Testing a local energy checked on a grid for a cosh-type well in four-dimensional hyperbolic space

(a) A particle in four-dimensional hyperbolic space of curvature −1 has H = −∇² + V with V = (1/2) cosh²r (ħ²/2m = 1), where r is the distance from a fixed point. E₀ is its lowest energy. The ground state has no node, so work among radial states. Here ∇²ψ = ψ″ + 3ψ′ coth r, with weight sinh³r. Put y = sech²r ∈ (0, 1], so that y′ = −2y tanh r, tanh²r = 1 − y and V = 1/(2y). Let C be the least value of Hξ/ξ at y = 1/3, 2/3 and 1, where ξ > 0 has −ξ′/ξ = (3 − y) tanh r. Prove or refute the claim E₀ ≥ C.
(b) As in (a), with V = 4 cosh²r (which becomes 4/y) and −ξ′/ξ = (4 − y) tanh r.

Bounds are rounded outwards (lower ones down, upper ones up), and in the proof C is rounded towards E₀. Gaps and percentages come from the rounded numbers as printed.

(a) The local energy is 1/(2y) + (9 + 2y − 3y²) − (9 − 15y + 7y² − y³) = 1/(2y) + 17y − 10y² + y³, with the values
  y = 1/3: 3/2 + 17/3 − 10/9 + 1/27 = 329/54
  y = 2/3: 3/4 + 34/3 − 40/9 + 8/27 = 857/108
  y = 1: 1/2 + 17 − 10 + 1 = 17/2
so C = 329/54 < 6.10. But at y = 1/4 it is 2 + 17/4 − 5/8 + 1/64 = 361/64, which is lower, so Barta's inequality with ξ does not give C.

For real W(r), integrating ‖ψ′ + Wψ‖² by parts gives H = A†A + U, with A = d/dr + W and U = V + div W − W², where div W = W′ + 3W coth r. As A†A ≥ 0, E₀ ≥ inf U, and a number lies under U if the difference can be written with no negative term. With W = (a + by + ky²) tanh r, U = 1/(2y) + 3a − a² + (a² − 2ab + a + b)y + (2ab − 2ak − b² + 3b − k)y² + (2ak + b² − 2bk + 5k)y³ + (2bk − k²)y⁴ + k²y⁵, and inf U is largest near a = 3.39, b = −4.59 and k = 3.49. For W = (10/3 − 13y/3 + 3y²) tanh r,
  div W = 10 − y − 16y² + 15y³ and W² = 100/9 − 40y + 203y²/3 − 583y³/9 + 35y⁴ − 9y⁵
  U = 1/(2y) − 10/9 + 39y − 251y²/3 + 718y³/9 − 35y⁴ + 9y⁵
  y(U − 3061/486) = 1/2 − 3601y/486 + 39y² − 251y³/3 + 718y⁴/9 − 35y⁵ + 9y⁶ = (y − 2/3)²[(y − 1/6)²[9(y − 10/9)² + 325/12] + (83/1296 − y/108)] + 7y²/72 ≥ 0
so E₀ ≥ 3061/486 > 6.29. That exceeds C, so the claim is true here.

Upper bound. The mean energy of any trial state is at least E₀. The state ψ = (sech r)^a has ⟨yⁿ⁺¹⟩/⟨yⁿ⟩ = (2a + 2n − 3)/(2a + 2n + 1), and kinetic energy 4a²/(2a + 1). So ⟨H⟩ = 4a²/(2a + 1) + (2a − 1)/(2(2a − 5)), which has a minimum near a = 3.21, and a = 3 gives E₀ ≤ 36/7 + 5/2 = 107/14 < 7.65.

A more flexible state does better. Take ψ = (1 − y/2)φ with φ = (sech r)^(7/2), so that ψ′/φ = (11y/4 − 7/2) tanh r. Averaging over the normalized φ², ⟨yⁿ⁺¹⟩/⟨yⁿ⟩ = (n + 2)/(n + 4), so ⟨1/y⟩ = 3, ⟨y⟩ = 1/2, ⟨y²⟩ = 3/10 and ⟨y³⟩ = 1/5. Then
  norm = ⟨1 − y + y²/4⟩ = 1 − 1/2 + 3/40 = 23/40
  kinetic = ⟨49/4 − 63y/2 + 429y²/16 − 121y³/16⟩ = 49/4 − 63/4 + 1287/160 − 121/80 = 97/32
  potential = ⟨1/(2y) − 1/2 + y/8⟩ = 3/2 − 1/2 + 1/16 = 17/16
and E₀ ≤ (97/32 + 17/16)/(23/40) = 655/92 < 7.12.

So 6.29 ≤ E₀ ≤ 7.12, a gap of 13% of the zero-point energy (6.28). Numerically (uncertified) E₀ ≈ 6.781. On the same scale the lower bound misses it by 7.8%, and the upper bounds 7.65 and 7.12 by 14% and 5.4%. C ≈ 6.093 lies below the numerical E₀ by 11% of that scale.

(b) The local energy is 4/y + (12 + 3y − 3y²) − (16 − 24y + 9y² − y³) = 4/y − 4 + 27y − 12y² + y³, with the values
  y = 1/3: 12 − 4 + 9 − 4/3 + 1/27 = 424/27
  y = 2/3: 6 − 4 + 18 − 16/3 + 8/27 = 404/27
  y = 1: 4 − 4 + 27 − 12 + 1 = 16
so C = 404/27 < 14.97. But at y = 1/2 it is 8 − 4 + 27/2 − 3 + 1/8 = 117/8, which is lower, so Barta's inequality with ξ does not give C.

With W = (a + by + ky²) tanh r, U = 4/y + 3a − a² + (a² − 2ab + a + b)y + (2ab − 2ak − b² + 3b − k)y² + (2ak + b² − 2bk + 5k)y³ + (2bk − k²)y⁴ + k²y⁵, and inf U is largest near a = 6.25, b = −6.51 and k = 3.43. For W = (6 − 6y + 10y²/3) tanh r,
  div W = 18 − 64y²/3 + 50y³/3 and W² = 36 − 108y + 148y² − 116y³ + 460y⁴/9 − 100y⁵/9
  U = 4/y − 18 + 108y − 508y²/3 + 398y³/3 − 460y⁴/9 + 100y⁵/9
  y(U − 46/3) = 4 − 100y/3 + 108y² − 508y³/3 + 398y⁴/3 − 460y⁵/9 + 100y⁶/9 = (y − 2/5)²[(y − 1/2)²[(100/9)(y − 7/5)² + 2212/171] + (1625/57)(y − 29/39)²] + (961/8775)(y − 28/31)² ≥ 0
so E₀ ≥ 46/3 > 15.33. That exceeds C, so the claim is true here.

Upper bound. The state ψ = (sech r)^a has ⟨yⁿ⁺¹⟩/⟨yⁿ⟩ = (2a + 2n − 3)/(2a + 2n + 1), and kinetic energy 4a²/(2a + 1). So ⟨H⟩ = 4a²/(2a + 1) + 4(2a − 1)/(2a − 5), which has a minimum near a = 4.51, and a = 5 gives E₀ ≤ 100/11 + 36/5 = 896/55 < 16.30.

A more flexible state does better. Take ψ = (1 − 2y/3)φ with φ = (sech r)^(11/2), so that ψ′/φ = (5y − 11/2) tanh r. Averaging over the normalized φ², ⟨yⁿ⁺¹⟩/⟨yⁿ⟩ = (n + 4)/(n + 6), so ⟨1/y⟩ = 5/3, ⟨y⟩ = 2/3, ⟨y²⟩ = 10/21 and ⟨y³⟩ = 5/14. Then
  norm = ⟨1 − 4y/3 + 4y²/9⟩ = 1 − 8/9 + 40/189 = 61/189
  kinetic = ⟨121/4 − 341y/4 + 80y² − 25y³⟩ = 121/4 − 341/6 + 800/21 − 125/14 = 31/12
  potential = ⟨4/y − 16/3 + 16y/9⟩ = 20/3 − 16/3 + 32/27 = 68/27
and E₀ ≤ (31/12 + 68/27)/(61/189) = 3857/244 < 15.81.

So 15.33 ≤ E₀ ≤ 15.81, a gap of 4.1% of the zero-point energy (11.7). Numerically (uncertified) E₀ ≈ 15.694. On the same scale the lower bound misses it by 3.1%, and the upper bounds 16.30 and 15.81 by 5.2% and 0.99%. C ≈ 14.963 lies below the numerical E₀ by 6.2% of that scale.